Choosing moments to bound the energy of tetramethyleneethane in the Hubbard model

The molecule is C₆H₈, with the SMILES [CH2]C(=C)C([CH2])=C. Its six carbons, numbered in that order, have one π orbital each, and the five bonds are 1–2–3, 4–5, 2–4 and 4–6. The Hamiltonian is H = −t Σ hᵢⱼ + U Σ nᵢ↑nᵢ↓, where hᵢⱼ = Σσ (c†ᵢσ cⱼσ + h.c.) hops along a bond. Here t = 1 and U = 1, so energies are in units of t.

E₀ is the lowest energy of this finite lattice model with six π electrons. Which of 11 families of constraints raise a lower bound on it most cheaply?

Bounds are rounded outwards (lower ones down, upper ones up, after a tiny safety margin that can shift even round values). Unless stated otherwise, gaps and percentages come from the printed numbers.

The Hückel levels are ±2, ±1 and 0 (twice), so six free electrons leave an open shell, with two in the two orbitals at 0, at a total of −6.00. With the interaction, the best determinant found, which breaks spin symmetry with |n↑ − n↓| up to 0.58, gives E₀ ≤ −4.79082, and a Lanczos vector of spin 0 over 400 determinants gives E₀ ≤ −4.88002. Their difference, 0.08920, serves as the correlation energy.

A ground state makes the matrix ⟨A†B⟩ positive semidefinite for A, B in any list of operators, and has ⟨A†(Σnᵢ − 6)⟩ = 0, so the least ⟨H⟩ under these conditions is a lower bound. The first list has 1, cᵢσ, nᵢ, nᵢ↑nᵢ↓, cᵢ↑cᵢ↓, the spins Sᵢ and their adjoints. Averaging over spin rotations, particle–hole conjugation and the eight permutations of the atoms that preserve H leaves 25 unknown moments, and the bound is −6.00001, which up to rounding is no better than dropping the interaction. No state has the optimal moments found. They make atom 2 empty, single and double with probabilities p₀ = 0.000, p₁ = 1.000 and p₂ = 0.000, for which Cauchy–Schwarz limits √(⟨h₁₂⟩² + ⟨h₂₃⟩² + ⟨h₂₄⟩²) to √(8p₁)(√p₀ + √p₂) = 0.00, yet they have √(1.333² + 1.333² + 0.667²) = 2.00.

At atom 2 the equations of motion are
  [c₂↑, H] = −c₁↑ − c₃↑ − c₄↑ + n₂↓c₂↑,
  [n₂↓c₂↑, H] = n₂↓c₂↑ − (n₂↓c₁↑ − S⁻₂c₁↓ + c†₁↓c₂↑c₂↓) − (n₂↓c₃↑ − S⁻₂c₃↓ + c†₃↓c₂↑c₂↓) − (n₂↓c₄↑ − S⁻₂c₄↓ + c†₄↓c₂↑c₂↓).
They suggest some of these 11 candidates, each taken together with adjoints, spin-rotated images and i ↔ j:
- Hubbard operators: nᵢ↓cᵢ↑ on the 6 atoms
- hops: Σσ c†ᵢσ cⱼσ on the 5 bonds
- singlet pairs: cᵢ↑cⱼ↓ − cᵢ↓cⱼ↑ on the 5 bonds
- spin-dressed electrons: Sᶻᵢcⱼ↑ + S⁻ᵢcⱼ↓ on the 5 bonds
- pair-dressed holes: c†ⱼ↓cᵢ↑cᵢ↓ on the 5 bonds
- electron triples: cᵢ↑cᵢ↓cⱼ↑ on the 5 bonds
- assisted hops: Σσ (nᵢ,−σ − ½)c†ᵢσ cⱼσ on the 5 bonds
- distant spin dressings: Sᶻᵢcₖ↑ + S⁻ᵢcₖ↓ on the 6 pairs i, k two bonds apart
- distant charge dressings: nᵢcₖ↑ on the 6 pairs i, k two bonds apart
- three-site operators: the spin-½ parts of c†cc, one factor per atom, on the 6 connected triples
- four-site density matrices: ρ ⪰ 0 on the 6 connected sets of four

Each round tries every candidate left. The table gives the share of the remaining gap that it closes, and in brackets the moments that it adds. Of those that close at least 2% and a third of the round's largest share, the best per added moment is kept. A row ends when its family is kept. We stop after six rounds. Figures for sets whose bounds aren't printed use unrounded values.

candidate | round 1 | round 2 | round 3 | round 4 | round 5 | round 6
Hubbard operators | 81% (6) | 68% (6)
hops | 41% (10) | 5% (10) | 0% (10) | 0% (8) | 1% (5) | 3% (5)
singlet pairs | 41% (3)
spin-dressed electrons | 0% (10) | 60% (10) | 73% (12)
pair-dressed holes | 52% (7) | 43% (7) | 13% (11) | 24% (14) | 22% (18) | 22% (22)
electron triples | 0% (9) | <0.1% (9) | 0% (7) | 0% (5) | 0% (5) | 0% (5)
assisted hops | 41% (27) | 5% (27) | 0% (25) | 0% (23) | 0% (23) | 1% (15)
distant spin dressings | 0% (11) | 19% (11) | 81% (14) | 91% (20)
distant charge dressings | 0% (11) | 3% (11) | 33% (14) | 56% (22) | 41% (31)
three-site operators | 0% (46) | 28% (43) | 13% (55) | 69% (68) | 86% (74) | 84% (67)
four-site density matrices | 99% (476) | 99% (473) | 99% (467) | 99% (455) | 99% (440) | 99% (419)

round | added | moments | largest block | seconds for the kept set | E₀ ≥ | gap/correlation energy
1 | singlet pairs | 28 | 4 | 0.05 | −5.53956 | 739%
2 | Hubbard operators | 34 | 4 | 0.05 | −5.09269 | 238%
3 | spin-dressed electrons | 46 | 7 | 0.06 | −4.93789 | 65%
4 | distant spin dressings | 66 | 10 | 0.09 | −4.88522 | 5.8%
5 | distant charge dressings | 97 | 13 | 0.1 | −4.88311 | 3.5%
6 | three-site operators | 164 | 22 | 0.2 | −4.88051 | 0.55%

The spin-dressed electrons work together with the singlet pairs: they raise the bound by under 0.001 in round 1, but by 0.398 in round 2. Once the distant spin dressings are in, the gain from four-site density matrices falls from 0.057 to 0.005.

Here are some uncertified moments of the optima found, beside the symmetry-averaged trial state's. Some spin correlations are left out.

moment | round 1 | round 2 | round 6 | trial state
⟨n₁↑n₁↓⟩ | 0.066 | 0.100 | 0.140 | 0.140
⟨n₂↑n₂↓⟩ | 0.095 | 0.209 | 0.218 | 0.218
⟨h₁₂⟩ | 1.311 | 1.308 | 1.297 | 1.297
⟨h₂₄⟩ | 0.750 | 0.676 | 0.688 | 0.688
⟨S₁·S₂⟩ | – | – | −0.219 | −0.219
⟨S₂·S₄⟩ | – | – | −0.056 | −0.056

With the multipliers checked in interval arithmetic, the families kept give −4.88051 ≤ E₀ ≤ −4.88002. For other values of U, here is the bracket with the first list and Hubbard operators, and the share of it that one more family closes.

U | 2 | 4 | 8 | 16
E₀ ≤ | −3.995 | −2.777 | −1.608 | −0.840
E₀ ≥ | −4.360 | −3.301 | −2.129 | −1.191
hops | 0% | 0% | 0% | 0%
singlet pairs | 0% | 0% | 0% | 0%
spin-dressed electrons | 69% | 66% | 65% | 66%
pair-dressed holes | 11% | 9% | 6% | 2%
electron triples | 0% | 0% | 0% | 0%
assisted hops | 0% | 0% | 0% | 0%
distant spin dressings | 72% | 47% | 25% | 12%
distant charge dressings | 21% | 10% | 3% | 1%
three-site operators | 14% | 13% | 10% | 5%
four-site density matrices | 99% | 99.7% | >99.9% | >99.9%